Testing a bound from the variance for a quadratic-plus-quartic potential on the line

(a) A particle on the line has H = −d²/dx² + V with V = 2x⁴ + x²/2 (ħ²/2m = 1). E₀ is its lowest energy. The ground state has no node, so work among even states. By symmetry all formulas are written for x > 0. The state ψ = φ = e^(−x²) has mean energy η and variance σ². Let C = η − σ. Prove or refute the claim E₀ ≥ C.
(b) A particle on the line has H = −d²/dx² + V with V = 2x⁴ + x²/2 (ħ²/2m = 1). E₀ is its lowest energy among odd states. Writing ψ = xf(|x|) makes f a radial function in 3 dimensions, with ∇²f = f″ + 2f′/x and weight x². Below, x stands for |x|. The state f = φ = e^(−5x²/4) has mean energy η and variance σ². Let C = η − σ. Prove or refute the claim E₀ ≥ C.

Bounds are rounded outwards (lower ones down, upper ones up), and in the proof C is rounded towards E₀. Gaps and percentages come from the rounded numbers as printed.

(a) For ψ = φ = e^(−x²), (H − 2)ψ = (2x⁴ − 7x²/2)φ. Averaging over the normalized φ², ⟨xⁿ⁺²⟩/⟨xⁿ⟩ = (n + 1)/4, so ⟨x²⟩ = 1/4, ⟨x⁴⟩ = 3/16, ⟨x⁶⟩ = 15/64 and ⟨x⁸⟩ = 105/256. Then
  (ψ, (H − 2)ψ) = ⟨2x⁴ − 7x²/2⟩ = 3/8 − 7/8 = −1/2
  ‖(H − 2)ψ‖² = ⟨4x⁸ − 14x⁶ + 49x⁴/4⟩ = 105/64 − 105/32 + 147/64 = 21/32
so η = 2 − 1/2 = 3/2 and σ² = 21/32 − (1/2)² = 13/32. So C = 3/2 − √(13/32) = 3/2 − √26/8 < 0.87. Some point of the spectrum lies within σ of η, but it need not be the lowest.

For real W(x), integrating ‖ψ′ + Wψ‖² by parts gives H = A†A + U, with A = d/dx + W and U = V + W′ − W² (W(0) = 0 leaves no boundary term). As A†A ≥ 0, E₀ ≥ inf U, and a number lies under U if the difference can be written with no negative term. With W = ax, U = 2x⁴ + (1/2 − a²)x² + a, and inf U is largest near a = 1.39. For W = 3x/2,
  W′ = 3/2 and W² = 9x²/4
  U = 2x⁴ − 7x²/4 + 3/2
  U − 11/10 = 2x⁴ − 7x²/4 + 2/5 = 2(x² − 7/16)² + 11/640 ≥ 0
so E₀ ≥ 11/10 = 1.1. That exceeds C, so the claim is true here. From above, E₀ ≤ η.

So 1.10 ≤ E₀ ≤ 1.50, a gap of 27% of the zero-point energy. Numerically (uncertified) E₀ ≈ 1.476. On the same scale the lower bound misses it by 25%, and the upper by 1.6%. C ≈ 0.863 lies below the numerical E₀ by 42% of that scale. The next level in this sector is near 9.88, against η ≈ 1.50.

(b) For f = φ = e^(−5x²/4), (H − 15/2)f = (2x⁴ − 23x²/4)φ. Averaging over the normalized φ², ⟨xⁿ⁺²⟩/⟨xⁿ⟩ = (n + 3)/5, so ⟨x²⟩ = 3/5, ⟨x⁴⟩ = 3/5, ⟨x⁶⟩ = 21/25 and ⟨x⁸⟩ = 189/125. Then
  (f, (H − 15/2)f) = ⟨2x⁴ − 23x²/4⟩ = 6/5 − 69/20 = −9/4
  ‖(H − 15/2)f‖² = ⟨4x⁸ − 23x⁶ + 529x⁴/16⟩ = 756/125 − 483/25 + 1587/80 = 13131/2000
so η = 15/2 − 9/4 = 21/4 and σ² = 13131/2000 − (9/4)² = 1503/1000. So C = 21/4 − √(1503/1000) < 4.03.

For real W(x), integrating ‖f′ + Wf‖² by parts gives H = A†A + U, with A = d/dx + W and U = V + div W − W², where div W = W′ + 2W/x (it is enough to treat f that vanish near x = 0). With W = ax, U = 2x⁴ + (1/2 − a²)x² + 3a, and inf U is largest near a = 1.91. For W = 2x,
  div W = 6 and W² = 4x²
  U = 2x⁴ − 7x²/2 + 6
  U − 143/32 = 2x⁴ − 7x²/2 + 49/32 = 2(x² − 7/8)² ≥ 0
so E₀ ≥ 143/32 > 4.46. That exceeds C, so the claim is true here. From above, E₀ ≤ η.

So 4.46 ≤ E₀ ≤ 5.25, a gap of 15% of the height above the bottom of the well. Numerically (uncertified) E₀ ≈ 5.138. On the same scale the lower bound misses it by 13%, and the upper by 2.2%. C ≈ 4.024 lies below the numerical E₀ by 22% of that scale. The next level in this sector is near 15.3, against η ≈ 5.25.